Stability against breakup of charges (+2, −1, +2, −1, −1) of masses (10, 10, 1, 1, 1) in a plane

Five point charges move in a continuous plane, with H = Σ pᵢ²/2mᵢ + Σᵢ<ⱼ qᵢqⱼ/rᵢⱼ and ħ = 1. Particles 1 to 5 have charges +2, −1, +2, −1, −1 and masses 10, 10, 1, 1, 1. E is the bottom of the spectrum, at zero total momentum, with identical particles symmetric in space. Labels such as 12 name groups of particles. Is there a bound state, and by how much?

All bounds are rounded outwards (lower ones down, upper ones up), with T and the required −V rounded up. Percentages come from the printed numbers and, except the first trial function's, are rounded down.

By the HVZ theorem the continuum starts at the lowest breakup into two fragments. A trial energy proves binding only against lower bounds on those. A fragment with no attraction counts as 0, and a pair with attraction −g/r and ν = 1/mᵢ + 1/mⱼ has −2g²/ν. Triples are bounded below by a verified local energy (Barta) or by their pairs, and quadruples by a splitting into triples. Upper bounds come from Gaussians or from their own breakups. Rounded outwards:
12: g = 2, ν = 0.2, energy −40
14, 15: g = 2, ν = 1.1, energy [−7.273, −7.272]
23: g = 2, ν = 1.1, energy [−7.273, −7.272]
34, 35: g = 2, ν = 2, energy −4
123: [−40.058, −40.000], not shown to be below its pair 12
124, 125: [−42.224, −42.005], at least 5.0% below its pair 12
134, 135: [−7.287, −7.272], not shown to be below its pair 14
145: [−10.819, −10.786], at least 48% below its pair 14
234, 235: [−9.099, −9.062], at least 24% below its pair 23
345: [−6.057, −6.033], at least 50% below its pair 34
1234, 1235: [−44.194, −44.000]
1245: [−42.675, −42.251]
1345: [−12.821, −11.384]
2345: [−9.954, −9.335]

The breakups, up to symmetry, are:
fragments | their charges | energy
345 + 12 | 0, +1 | [−46.057, −46.033]
124 + 35 | 0, +1 | [−46.224, −46.005]
1234 + 5 | +2, −1 | [−44.194, −44.000]
1245 + 3 | −1, +2 | [−42.675, −42.251]
123 + 45 | +3, −2 | [−40.058, −40.000]
145 + 23 | 0, +1 | [−18.092, −18.058]
234 + 15 | 0, +1 | [−16.372, −16.334]
1345 + 2 | +2, −1 | [−12.821, −11.384]
2345 + 1 | −1, +2 | [−9.954, −9.335]
134 + 25 | +3, −2 | [−7.287, −7.272]
245 + 13 | −3, +4 | 0
The threshold is in [−46.224, −46.033].

A first trial function is exp(−Σ aᵢⱼrᵢⱼ²), with a₁₂ = 160, a₁₄ = a₁₅ = 0.035, a₂₃ = 0.035, a₃₄ = a₃₅ = 1.1 and the rest zero. Its kinetic energy is Σaν ≈ (160 × 0.2 + 2 × 0.035 × 1.1 + 0.035 × 1.1 + 2 × 1.1 × 2) ≈ 36.5. Each ⟨1/r⟩ is √(2π/Ω), where Ω is the pair's resistance in a network of conductances aᵢⱼ: Ω₁₂ = 0.006249, Ω₁₃ = 9.724, Ω₁₄ = Ω₁₅ = 10.01, Ω₂₃ = 9.726, Ω₂₄ = Ω₂₅ = 10.02, Ω₃₄ = Ω₃₅ = 0.8903, Ω₄₅ = 1.762. The potential energy is −2 × 31.71 + 4 × 0.8038 − 4 × 0.7923 − 2 × 0.8038 + 2 × 0.7919 − 4 × 2.657 + 1.888 ≈ −72.1. The total, about −35.6, is 23% short of −46.224.

Sums of such Gaussians, symmetrized and with every aᵢⱼ locally optimized as a random search adds terms, under a growing cap on their widths, give in ball arithmetic the upper bounds U. Margins are relative, and rounded down.
Gaussians | U | margin below −46.224 | below −46.033 (no proof) | seconds
1 | −36.3 | −21.5% | −21.2% | 0.08
4 | −45.0 | −2.65% | −2.25% | 0.3
12 | −46.2 | −0.0520% | 0.362% | 0.9
35 | −46.678 | 0.982% | 1.40% | 2.1
100 | −46.779 | 1.20% | 1.62% | 6.3
300 | −46.796 | 1.23% | 1.65% | 32

U first passes −46.224 with 35 Gaussians. The system is bound, by at least 0.572. A separate splitting of H into triples gives E ≥ −50.09, so the binding energy is at most 4.06.

In the last trial state (⟨1/r⟩ is rounded so as to raise the energy, and ⟨r⟩ is uncertified):
pairs | qᵢqⱼ | ⟨1/r⟩ | ⟨r⟩ | ⟨r⟩ of the pair alone
12 | −2 | 39.858 | 0.0503 | 0.0500
13 | +4 | 1.5811 | 0.894 | –
14, 15 | −2 | 2.8632 | 0.712 | 0.275
23 | −2 | 1.6060 | 0.894 | 0.275
24, 25 | +1 | 2.7621 | 0.713 | –
34, 35 | −2 | 3.2488 | 0.645 | 0.500
45 | +1 | 1.9353 | 0.840 | –
Its potential energy is thus V ≤ −93.592, and its kinetic energy is found to be T ≤ 199.84/m₁ + 198.93/m₂ + 2.5500/m₃ + 2.1858/m₄ + 2.1858/m₅. For other masses the same state, best dilated, gives E ≤ −V²/(4T). That proves binding if it's below each breakup whose fragments don't have opposite charges, since a 1/r tail binds any that do. For a fragment of three or more, lighter particles keep the lower bound, and ones f times as heavy at worst multiply it by f. For example:
change | T | E ≤ | those breakups ≥ | verdict
m₁ × 0.8 | 51.795 | −42.27 | −46.23 (124 + 35) | undecided
m₁ × 1.25 | 42.802 | −51.16 | −56.78 (124 + 35) | undecided
m₂ × 0.8 | 51.772 | −42.29 | −46.23 (124 + 35) | undecided
m₂ × 1.25 | 42.820 | −51.14 | −56.78 (124 + 35) | undecided
m₃ × 0.8 | 47.437 | −46.16 | −46.06 (12 + 345) | bound
m₃ × 1.25 | 46.289 | −47.30 | −47.58 (12 + 345) | undecided
m₄ × 0.8 | 47.346 | −46.25 | −46.23 (124 + 35) | bound
m₄ × 1.25 | 46.362 | −47.23 | −56.78 (124 + 35) | undecided
m₄ and m₅ × 0.8 | 47.892 | −45.72 | −46.06 (12 + 345) | undecided
m₄ and m₅ × 1.25 | 45.925 | −47.68 | −57.23 (124 + 35) | undecided
At the original masses it's enough that −V ≥ 93.022 > √(4 × 46.799 × 46.224). The repulsions add up to at most 13.79 and can only raise thresholds, so they could all be 4.1% stronger.